Boundary terms in a cluster bound for the Hubbard model on a chain with pentagons and four sites per cell at n = 3/2

Spin-½ electrons move on an infinite one-dimensional lattice with sites A, B, C and D in each cell. Each cell's bonds, with the far end's cell offset in brackets, are of four types:
  α: A–B
  β: B–C, C–A(1)
  γ: C–D, C–D(1)
  δ: A–B(1)
Coordination numbers are 3 for A and B, 4 for C, and 2 for D.

  H = −Σ_bonds t T_ij + Σ_sites U d_i,

with T_ij = Σ_σ (c†_iσ c_jσ + h.c.), n_i = n_i↑ + n_i↓ and d_i = n_i↑ n_i↓. Here t = 1 and U = 8. There are n = 3/2 electrons per site, or 6 per cell, and e is the ground-state energy per site.

Take the cluster A0 A1 B1 C1 D1, with sites numbered 1 to 5 in that order. Sites are named by position, so B1 is site B of cell 1. Which equalities between the means of equivalent operators raise its lower bound on e most, starting from equal weights?

Bounds are rounded outwards (lower ones down, upper ones up). Gaps and percentages come from the printed numbers.

Averaging a ground state over the lattice's symmetries keeps its energy and gives equivalent terms equal means. The equivalent sites are A ~ B. So if a cluster operator h has the same total coefficient, for each type of term, as one cell of H − μ Σ n_i, then 4e − 6μ = ⟨h⟩, which is at least the lowest level λ of h over all sectors of particle number and Sᶻ. Each bound has its own best μ, and a cluster's means refer to a mixture of the lowest states of h with the right density. The cluster has the bonds α 23, β 34, γ 45, δ 13. Equal weights give
  h = −(T_13 + T_23) − 2(T_34 + T_45) + (16/3)(d_1 + d_2 + d_3) + 8(d_4 + d_5) − μ[(2/3)(n_1 + n_2 + n_3) + (n_4 + n_5)],
and e ≥ 2.7673 at μ ≈ 8.29. The largest sector has 100 states. Some of the means that should agree are (uncertified)
  d_1 0.690, d_2 0.690, d_3 0.373;
  n_1 1.687, n_2 1.687, n_3 1.319.

Upper bounds come from trial states. Uncorrelated sites, filled at random so as to minimize just the on-site terms, have energy 4. A Hartree–Fock state (local spins up to 0.32, a net spin of 0.17 per site) gives e ≤ 3.2418. Matrix-product states of bond dimension 16, 40 and 100 give e ≤ 3.1494, 3.1233 and 3.1156. A gap is the distance from a lower bound to 3.1156, relative to the energy 4 − 3.1156 = 0.8844 gained over the uncorrelated sites.

If operators F and G are equivalent in the lattice, a multiple of F − G may be added to h, and the best one forces ⟨F⟩ = ⟨G⟩. We write S_i for the spin at i, X_ij = Σ_σ (c†_iσ c_jσ + h.c.) n_i,−σ, Y_ij = Σ_σ (c†_iσ c_jσ + h.c.)(n_i,−σ − n_j,−σ)² and S_ij = ½ c†_i σ c_j + h.c. (σ being the Pauli matrices). For the five types of operator whose means disagree most, among simple ones on up to three orbitals, imposing just the most violated relation gives
  n_3 T_25 − n_2 T_35, with mean 1.643: e ≥ 2.8439;
  T_25 − T_35, with mean 0.921: e ≥ 2.8430;
  X_52 − X_53, with mean 0.779: e ≥ 2.8373;
  d_3 T_25 − d_2 T_35, with mean 0.708: e ≥ 2.8331;
  X_25 − X_35, with mean 0.694: e ≥ 2.8237.
Each step below makes such trials and keeps the best, reoptimizing all coefficients. An arrow is a translation, and ~ another symmetry.
step | F | G | their sites | ⟨F⟩, ⟨G⟩ before | both after | lower bound | its rise as a share of the starting gap
1 | n_3 T_25 | n_2 T_35 | B1 A1 D1 ~ A1 B1 D1 | 0.396, −1.247 | −0.296 | 2.8439 | 22%
2 | n_1 | n_3 | A0 ~ B1 | 1.644, 1.322 | 1.429 | 2.8662 | 6.4%
3 | n_2 | n_1 | A1 → A0 | 1.623, 1.429 | 1.487 | 2.8747 | 2.4%
4 | X_13 | X_31 | A0 B1 ~ B1 A0 | 0.789, 0.684 | 0.721 | 2.8845 | 2.8%
5 | d_2 T_35 | d_3 T_25 | A1 B1 D1 ~ B1 A1 D1 | −0.047, −0.108 | −0.090 | 2.8934 | 2.6%
6 | X_35 | X_25 | B1 D1 ~ A1 D1 | −0.184, −0.224 | −0.177 | 2.8967 | 0.9%
7 | X_23 | X_32 | A1 B1 ~ B1 A1 | 0.699, 0.662 | 0.673 | 2.8984 | 0.5%
8 | n_3 S_2·S_5 | n_2 S_3·S_5 | B1 A1 D1 ~ A1 B1 D1 | −0.012, −0.043 | −0.032 | 2.8991 | 0.2%
9 | Y_25 | Y_35 | A1 D1 ~ B1 D1 | −0.037, −0.050 | −0.045 | 2.8993 | 0.1%
10 | S_3·S_25 | S_2·S_35 | B1 A1 D1 ~ A1 B1 D1 | 0.046, 0.038 | 0.043 | 2.8995 | 0.1%

Steps 1, 4, 5, 6, 7, 8, 9 and 10 bring in operators that h did not contain. Rounded to three decimals, the final certificate, at μ = 9.191, adds to h
  0.663(n_3 T_25 − n_2 T_35) + 0.585(n_1 − n_3) + 0.277(n_2 − n_1) + 0.623(X_13 − X_31) + 0.47(d_2 T_35 − d_3 T_25) + 0.476(X_35 − X_25) + 0.399(X_23 − X_32) + 0.208(n_3 S_2·S_5 − n_2 S_3·S_5) + 0.12(Y_25 − Y_35) + 0.228(S_3·S_25 − S_2·S_35).
With 0, 1, 2, … electrons the lowest levels are about 0.00, −11.67, −21.42, −29.18, −35.93, −40.95, −42.84, −43.548, −43.548, −43.13, −41.53. The proved minimum gives e ≥ [−43.5478 + 9.191 × 6]/4 ≥ 2.8995.

Optimizing the weights of H's terms imposes 4 relations and gives 2.8380. Whole families, with P_ij = c†_i↑ c†_i↓ c_j↓ c_j↑ + h.c. and R_kij = c†_k↑ c†_k↓ (c_i↓ c_j↑ + c_j↓ c_i↑) + h.c., add to that:
family | more relations | lower bound | share of that gap closed
+ T_ij | 1 | 2.8952 | 21%
+ X_ij | 4 | 2.8918 | 19%
+ n_k T_ij | 1 | 2.8915 | 19%
+ d_k T_ij | 1 | 2.8830 | 16%
+ Y_ij | 1 | 2.8677 | 11%
+ S_k·S_ij | 1 | 2.8566 | 6.7%
+ R_kij | 1 | 2.8504 | 4.5%
+ d_k S_i·S_j | 1 | 2.8437 | 2.1%
+ n_k S_i·S_j | 1 | 2.8435 | 2.0%
+ S_i·S_j | 1 | 2.8429 | 1.8%
+ P_ij | 1 | 2.8421 | 1.5%
+ n_i d_j | 4 | 2.8384 | 0.1%
+ the families on up to two orbitals together | 14 | 2.8997 | 22%
+ the families on up to three orbitals together | 20 | 2.8999 | 22%
The first eight families' largest mismatches at the optimized weights are T_25 0.298 against T_35 −0.579; X_52 0.249 against X_53 −0.503; n_3 T_25 0.539 against n_2 T_35 −0.947; d_3 T_25 0.237 against d_2 T_35 −0.372; Y_25 0.073 against Y_35 −0.164; S_3·S_25 0.115 against S_2·S_35 −0.050; R_235 0.041 against R_325 −0.066; d_3 S_2·S_5 −0.022 against d_2 S_3·S_5 −0.067.
The families n_i n_j and d_i d_j, with two relations in all, gain next to nothing alone and have no row. The last row took 0.2 s from a warm start, and the ten chosen relations reach 99.7% of its gain over their starting point.

The gap 0.2157 of the best bound splits among the terms of H by the difference of their uncertified means:
term | coefficient per site | mean in the bound | in the best trial state | part of the gap
d_i on A and B | 4 | 0.516 | 0.498 | −0.072
d_i on C | 2 | 0.439 | 0.460 | 0.042
d_i on D | 2 | 0.570 | 0.589 | 0.038
T_ij on α bonds | −0.25 | 0.788 | 0.649 | 0.035
T_ij on β bonds | −0.5 | 0.716 | 0.640 | 0.038
T_ij on γ bonds | −0.5 | 0.820 | 0.671 | 0.075
T_ij on δ bonds | −0.25 | 0.863 | 0.623 | 0.060

Result: 2.8999 ≤ e ≤ 3.1156, a gap of 24%. The lower bound comes from adding the families on up to three orbitals together, by a separate certificate that is not shown. The best mean-field energy found, 3.2418, is too high by 0.1262 to 0.3419.